Weighted clusters for the spin-1/2 Heisenberg model on the Pt₃O₄ net

Spins 1/2 sit on the infinite Pt₃O₄ net (four- and three-coordinated sites). Its 3D cell has 14 sites (A1 to A6, B1 to B8), and B2(0,1,0) is B2 shifted by (0,1,0) cells. Each cell's 24 bonds are equivalent, with J = 1: A1–B1, A1–B2, A1–B3, A1–B4, A2–B2(0,1,0), A2–B3, A2–B6, A2–B8(0,1,0), A3–B1(0,−1,0), A3–B4, A3–B5, A3–B7, A4–B5, A4–B6, A4–B7(0,1,0), A4–B8, A5–B2, A5–B4(0,0,1), A5–B5(1,0,1), A5–B8(1,0,0), A6–B1, A6–B3(0,0,−1), A6–B6(1,0,−1), A6–B7(1,1,0).
H = Σ J Sᵢ·Sⱼ counts each bond once, with ħ = 1. Bound the ground-state energy per site, e.

Bounds are rounded outwards (lower ones down, upper ones up). Unless stated otherwise, gaps and percentages come from the printed numbers.

Let c be the mean of ⟨S·S⟩ over the bonds. Then e = (12/7)c. Adding angular momenta shows 4c ≥ −3/2 on a four-arm star (A1, B1, B2, B3, B4). Multiplying by 3/7 gives e ≥ −0.6429.

Any state bounds e from above. These repeat a unit along the given cell vectors, perhaps with commuting or disjoint gates on top, so that interval arithmetic can evaluate them on the infinite lattice.
optimized unit | repeated by | e ≤
14 unentangled spins | (1,0,0) (0,1,0) (0,0,1) | −0.4285
14 spins with 24 commuting gates exp(−iθSᶻSᶻ), one a bond, in local axes | (1,0,0) (0,1,0) (0,0,1) | −0.5672
one 16-site and one 12-site cluster | (1,0,0) (0,1,1) (0,1,−1) | −0.5242
one 16-site and one 12-site cluster joined by four 4-site and four 3-site gates | (1,0,0) (0,1,1) (0,1,−1) | −0.5709

For Anderson's cluster bound, spread one cell's total coupling, 24 for c, over the matching terms in a cluster, to make an operator W. Averaged over its symmetry copies, ⟨W⟩ = 14e in the ground state, so e ≥ λ/14 for its lowest eigenvalue λ. The weights can be tuned, and other terms added with weights that cancel over equivalent places, since neither changes that average. These are six of 46 clusters tried with tuned weights, each the best trade-off of bound and simplicity in its size range, except V, picked as a weaker contrast:
I, A1 with its four neighbours: A1, B1, B2, B3, B4
II, B1 with its three neighbours and three further sites: B1, A1, B2, A6, A3(0,1,0), B3, B4
III, A1 with its four neighbours and six further sites: A1, B1, B2, B3, B4, A2, A5(0,0,−1), A3, A6(0,0,1), A5, A2(0,−1,0)
IV, B1 with its three neighbours and nine further sites: B1, A1, A6, A3(0,1,0), B2, B5(0,1,0), B6(1,0,−1), B3, B4, B3(0,0,−1), B4(0,1,0), B7(0,1,0), B7(1,1,0)
V, A1 with its four neighbours and eight further sites: A1, B1, B2, B3, B4, A2, A3, A5, A6, A2(0,−1,0), A3(0,1,0), A5(0,0,−1), A6(0,0,1)
VI, an octagon with eight of its twelve neighbours: A1, B2, A2(0,−1,0), B8, A4, B5, A3, B4, B1, B3, B6, B7, B1(0,−1,0), B3(0,−1,0), B6(0,−1,0), B7(0,1,0)

The table has certified lower bounds on e, with the number of free weights in brackets. The gap is from a row's best bound to the best trial state's energy, relative to that energy's magnitude, 0.5709.
cluster | sites | bonds | equal weights | tuned weights | added pair terms | added four-site terms | gap | seconds
I | 5 | 4 | −0.6429 | none free | none free | none free | 13% | <0.1
II | 7 | 6 | −0.6879 | −0.6429 (3) | −0.6429 (6) | −0.6429 (12) | 13% | <0.1
III | 11 | 10 | −0.7008 | −0.6328 (5) | −0.6173 (19) | not run | 8.1% | 0.3
IV | 13 | 12 | −0.6314 | −0.6197 (2) | −0.6030 (4) | −0.6019 (9) | 5.4% | 1
V | 13 | 12 | −0.6860 | −0.6244 (1) | −0.6160 (2) | −0.6151 (3) | 7.7% | 0.6
VI | 16 | 16 | −0.6288 | −0.6251 (1) | −0.6168 (6) | not run | 8.0% | 19
On IV, tuned weights close 19% of the gap from −0.6314, added pair terms 28% and added four-site terms 1.8%. The 13 sites of IV beat the 16 of VI by 0.0149.

Number the sites of IV from 1 to 13. Each row's terms share its weight evenly.
for | terms | equal weight | mean in a ground state of that W | tuned weight
c | 1–2, 1–3, 1–4 | 6 | −0.298 | 9.7
c | 2–5, 3–7, 4–6 | 6 | −0.392 | 4.8
c | 2–8, 2–9, 3–10, 3–13, 4–11, 4–12 | 12 | −0.392 | 9.5
Equal weights let c be −0.392 on 2–8 but −0.298 on the equivalent 1–2. Tuning gives these two terms the weights 1.6 and 3.2, and both means become −0.361 in a mixture of the tuned W's lowest states. For total Sᶻ = 3/2, 5/2, 7/2, 9/2, 11/2, W's lowest levels are −8.6755, −8.6755, −8.6755, −5.1415, −1.3829, and no other sector goes below the least of them. With these rounded weights, interval Cholesky factorization proves W ≥ −8.6756, so e ≥ −0.6197.

That optimum still tells apart operators that the lattice makes equivalent. Added terms equalize the sets (a) and (b) in turn.
set | added terms | mean just before its turn | weight
(a) | S·S on 1–8, 1–9, 1–10, 1–11, 1–12, 1–13 | 0.204 | −4.26
(a) | S·S on 5–8, 5–9, 6–11, 6–12, 7–10, 7–13 | 0.250 | 4.26
(b) | S·S on 1–5, 1–6, 1–7 | 0.198 | −2.13
(b) | S·S on 8–9, 10–13, 11–12 | 0.250 | 2.13
The three earlier weights are now 10.29, 4.57, 9.14. With this rounding, W ≥ −8.4419, so e ≥ −0.6030, a gain of 0.0167. With unrounded weights, the two steps bring 60% and 40% of the gain.

The best lower bound is the table's entry for IV with added four-site terms, whose certificate isn't printed. So −0.6019 ≤ e ≤ −0.5709, which is 0.1424 to 0.1734 below the unentangled state's −0.4285. Quantum Monte Carlo on 896 sites at temperature 1/40 gives an uncertified −0.5833 ± 0.0001, 60% of the way from the lower bound to the upper.